The magnetization curve of the spin-(2, 1) XX sawtooth chain with single-ion anisotropy

Each cell n ∈ ℤ has spins aₙ and bₙ of lengths 2 and 1 (ħ = 1), and

H = H₀ − h Sᶻ_total, with H₀ = Σₙ [aˣₙbˣₙ + aʸₙbʸₙ + bˣₙaˣₙ₊₁ + bʸₙaʸₙ₊₁ + 1.5 (aˣₙaˣₙ₊₁ + aʸₙaʸₙ₊₁) + 0.25 [(aᶻₙ)² + (bᶻₙ)²]].

Bound M, the ground state's Sᶻ per cell, for h ≥ 0.

Bounds on energies, M and h are rounded outwards (lower ones down, upper ones up). Widths come from the printed bounds.

Let e(h) be the ground-state energy per cell. At h = 4.8, the translates of

K = aˣ₁bˣ₁ + aʸ₁bʸ₁ + bˣ₁aˣ₂ + bʸ₁aʸ₂ + 1.5 (aˣ₁aˣ₂ + aʸ₁aʸ₂) + 0.125 (aᶻ₁)² + 0.125 (aᶻ₂)² + 0.25 (bᶻ₁)² − 2.4 aᶻ₁ − 2.4 aᶻ₂ − 4.8 bᶻ₁

add up to H. The lowest sectors of K begin at −13.293 for total Sᶻ = 2 (9 states), −14.178 for 3 (6), −14.125 for 4 (3) and −13.15 for 5 (1). So e(4.8) ≥ −14.178.

Below, L ≤ e comes in the same way from clusters of up to five spins, with the best added operator that cancels between translates. These are separate certificates, which are not printed, and L(4.8) = −14.049 improves on the bound from K. A matrix-product state with ⟨H₀⟩ ≤ ε and magnetization m (both rounded safely) gives e ≤ U = ε − hm, rounded up. Reversing all spins shows that M ≥ 0 for h > 0. A ground state at h is a trial state at h′, so (h′ − h)M ≤ U(h) − L(h′), and the best h′ on each side gives the last column. A cluster certificate proves M = 3 for h > 6.751.

h | ε | m | U | L | proved M
0 | −6.3815 | 0 | −6.3815 | −6.611 | within ±0.82
0.6 | −5.9895 | 1.0767 | −6.6355 | −6.872 | 0.04 to 1.47
1.2 | −5.8101 | 1.2784 | −7.3441 | −7.595 | 0.78 to 1.67
1.8 | −5.5385 | 1.4598 | −8.1661 | −8.399 | 1.07 to 1.82
2.4 | −5.1679 | 1.6363 | −9.095 | −9.342 | 1.25 to 2.00
3 | −4.696 | 1.8111 | −10.1293 | −10.345 | 1.44 to 2.14
3.6 | −4.1206 | 1.9855 | −11.2684 | −11.495 | 1.60 to 2.32
4.2 | −3.4384 | 2.1604 | −12.512 | −12.696 | 1.80 to 2.45
4.8 | −2.6451 | 2.3366 | −13.8607 | −14.049 | 1.97 to 2.62
5.4 | −1.7341 | 2.5152 | −15.3161 | −15.449 | 2.18 to 2.74
6 | −0.6841 | 2.6994 | −16.8805 | −17.00001 | 2.38 to 2.87
6.6 | 0.6004 | 2.9029 | −18.5587 | −18.60001 | 2.59 to 2.99
7.2 | 1.25 | 3 | −20.35 | −20.35 | 3

The trial magnetization rises at every step of this grid until it saturates.

At h = 3.6, the rows 2.4 and 4.8 give (−9.342 + 11.2684)/1.2 ≤ M ≤ (−11.2684 + 14.049)/1.2. That interval depends on the cluster (a run of sites in the order a₁, b₁, a₂, …) as follows.

best of up to three clusters of each length, by the sum of both L | L(2.4) | L(4.8) | M(3.6) | width, as a part of saturation | time
a₁b₁a₂ | −9.698 | −14.178 | 1.30 to 2.43 | 38% | 0.2 s
a₁…b₂ | −9.686 | −14.176 | 1.31 to 2.43 | 37% | 0.3 s
first table (up to 5 spins) | −9.342 | −14.049 | 1.60 to 2.32 | 24% | 4 s

The rounded table can't prove an exactly flat plateau, but it limits how wide one can be. A state of magnetization M has ⟨H₀⟩ ≥ L + hM for every row of the first table. To be a ground state it must lie at or below every trial energy, which is possible only between the fields listed here for chosen values of M.

M | ⟨H₀⟩ ≥ | lowest h | highest h
0 | −6.611 | 0 | (−5.9895 + 6.611)/1.0767 ≤ 0.58
1 | −6.272 | (−6.272 + 6.3815)/1 ≥ 0.10 | (−5.5385 + 6.272)/(1.4598 − 1) ≤ 1.60
2 | −4.295 | (−4.295 + 5.1679)/(2 − 1.6363) ≥ 2.40 | (−2.6451 + 4.295)/(2.3366 − 2) ≤ 4.91